A static Holstein distortion of the Hubbard model on the chain at n = 1

Spin-½ electrons move on an infinite one-dimensional lattice with sites A and B in each cell. Each cell's bonds, with the far end's cell offset in brackets, are A–B, B–A(1). Each site has two bonds.

  H = −Σ_bonds t T_ij + Σ_sites (U/2) q_i²,

with T_ij = Σ_σ (c†_iσ c_jσ + h.c.) and q_i = n_i − 1. Here t = 1 and U = 2. There is n = 1 electron per site, and e is the ground-state energy per site. A static distortion adds u n_i to H on A, and subtracts it on B, at an elastic cost Ku² per site, with |u| ≤ 4. For which K does the minimum of Φ = e(u) + Ku² provably lie at u ≠ 0, and where?

Bounds on e, Φ and |u| are rounded outwards (lower ones down, upper ones up), and the limits on K down. Gaps come from the printed numbers.

Lower bounds come from Anderson's argument. In a symmetry-averaged state equivalent terms have equal means, so one cell of H − μ Σ q_i has the same mean as any cluster operator h with the same total coefficient for each type of term. That mean is at least the lowest level of h over all particle numbers. All sites are equivalent. At u ≠ 0 only the symmetries that keep the distortion count, so some types split. The coefficients are optimized on the sites A0 B0 A1 B1, and then on A0 B0 A1 B1 A2 B2 A3, there with T_ij and S_i·S_j allowed on further pairs (S_i the spin at i), in 1 s a point. Sites are named by position, so B1 is site B of cell 1. Upper bounds are from matrix-product states of bond dimension up to 56. The gap between the two is given relative to the energy 0.8441 that the undistorted trial state gains over uncorrelated sites, filled at random so as to minimize just the on-site terms. At u = 0 these have energy 0.

At u = 0, with sites numbered from 1 as listed, the coefficients on four sites round to
  h = −(T_12 + T_34)/2 − T_23 + 0.23(q_1² + q_4²)/2 + 1.77(q_2² + q_3²)/2.
With 0, 1, 2, … electrons the lowest levels are about 2.00, −0.02, −1.45, −1.74, −1.962, −1.74, −1.45, −0.02, 2.00. The proved minimum gives e ≥ −1.9618/2 = −0.9809.

At u = 2, the coefficients on four sites, at μ = −0.05, round to
  h = −0.49 T_12 − T_23 − 0.51 T_34 + 0.11 q_1² + 0.89 q_3² + 0.88 q_2² + 0.12 q_4² + 0.1 q_1 + 1.95 q_3 − 1.87 q_2 − 0.08 q_4.
The levels are about 1.90, −1.18, −2.90, −3.22, −3.356, −3.20, −2.87, −1.07, 2.10. The proved minimum gives e ≥ −3.3563/2 ≥ −1.6782.

The table's other lower bounds, including all those on 7 sites, come from separate certificates that are not shown. Unless stated otherwise, what follows uses the better lower bound in each row.
u | lower bound, 4 sites | lower bound, 7 sites | upper bound | gap
0 | −0.9809 | −0.8769 | −0.8441 | 3.9%
0.25 | −0.9919 | −0.8890 | – | –
0.5 | −1.0250 | −0.9252 | −0.8980 | 3.2%
1 | −1.1582 | −1.0733 | −1.0600 | 1.6%
1.5 | −1.3793 | −1.3177 | −1.3130 | 0.56%
2 | −1.6782 | −1.6382 | −1.6367 | 0.18%
2.5 | −2.0369 | −2.0122 | −2.0116 | 0.071%
3 | −2.4375 | −2.4221 | −2.4218 | 0.036%
4 | −3.3131 | −3.3066 | – | –

The lattice distorts if some trial state has Φ below the lower bound at u = 0:
  u = 0.5: (−0.8769 + 0.8980)/0.5² proves it for K < 0.084
  u = 1: (−0.8769 + 1.0600)/1² proves it for K < 0.183
  u = 1.5: (−0.8769 + 1.3130)/1.5² proves it for K < 0.193
  u = 2: (−0.8769 + 1.6367)/2² proves it for K < 0.189
  u = 2.5: (−0.8769 + 2.0116)/2.5² proves it for K < 0.181
  u = 3: (−0.8769 + 2.4218)/3² proves it for K < 0.171
So u ≠ 0 for every K < 0.193. The bound from four sites would reach K < 0.164. If the trial energy at u = 0 were exact, the limit would be 0.215.

A symmetry reverses u, and e is concave in u since H is linear in it. So between grid points e lies above the chords of the lower bounds. At K = 0.16 the best trial state has Φ ≤ −2.0116 + 0.16 × 2.5² ≤ −1.0116.
range of u | slope of the chord | Φ is at least | verdict
0 to 0.25 | −0.0484 | −0.8806 | excluded
0.25 to 0.5 | −0.1448 | −0.8856 | excluded
0.5 to 1 | −0.2962 | −0.9142 | excluded
1 to 1.5 | −0.4888 | −0.9577 | excluded
1.5 to 2 | −0.641 | −0.9982 | excluded
2 to 2.5 | −0.748 | −1.0165 | possible
2.5 to 3 | −0.8198 | −1.0129 | possible
3 to 4 | −0.8845 | −0.9821 | excluded
Solving for the crossings, and rounding outwards, leaves 2.16 ≤ |u| ≤ 2.65.

At K = 0.11, u = 3 gives Φ ≤ −1.4318, which leaves 2.99 ≤ |u| ≤ 4. At K = 0.3, u = 0 gives Φ ≤ −0.8441, which leaves |u| ≤ 0.64. At K = 1, u = 0 gives Φ ≤ −0.8441, which leaves |u| ≤ 0.21.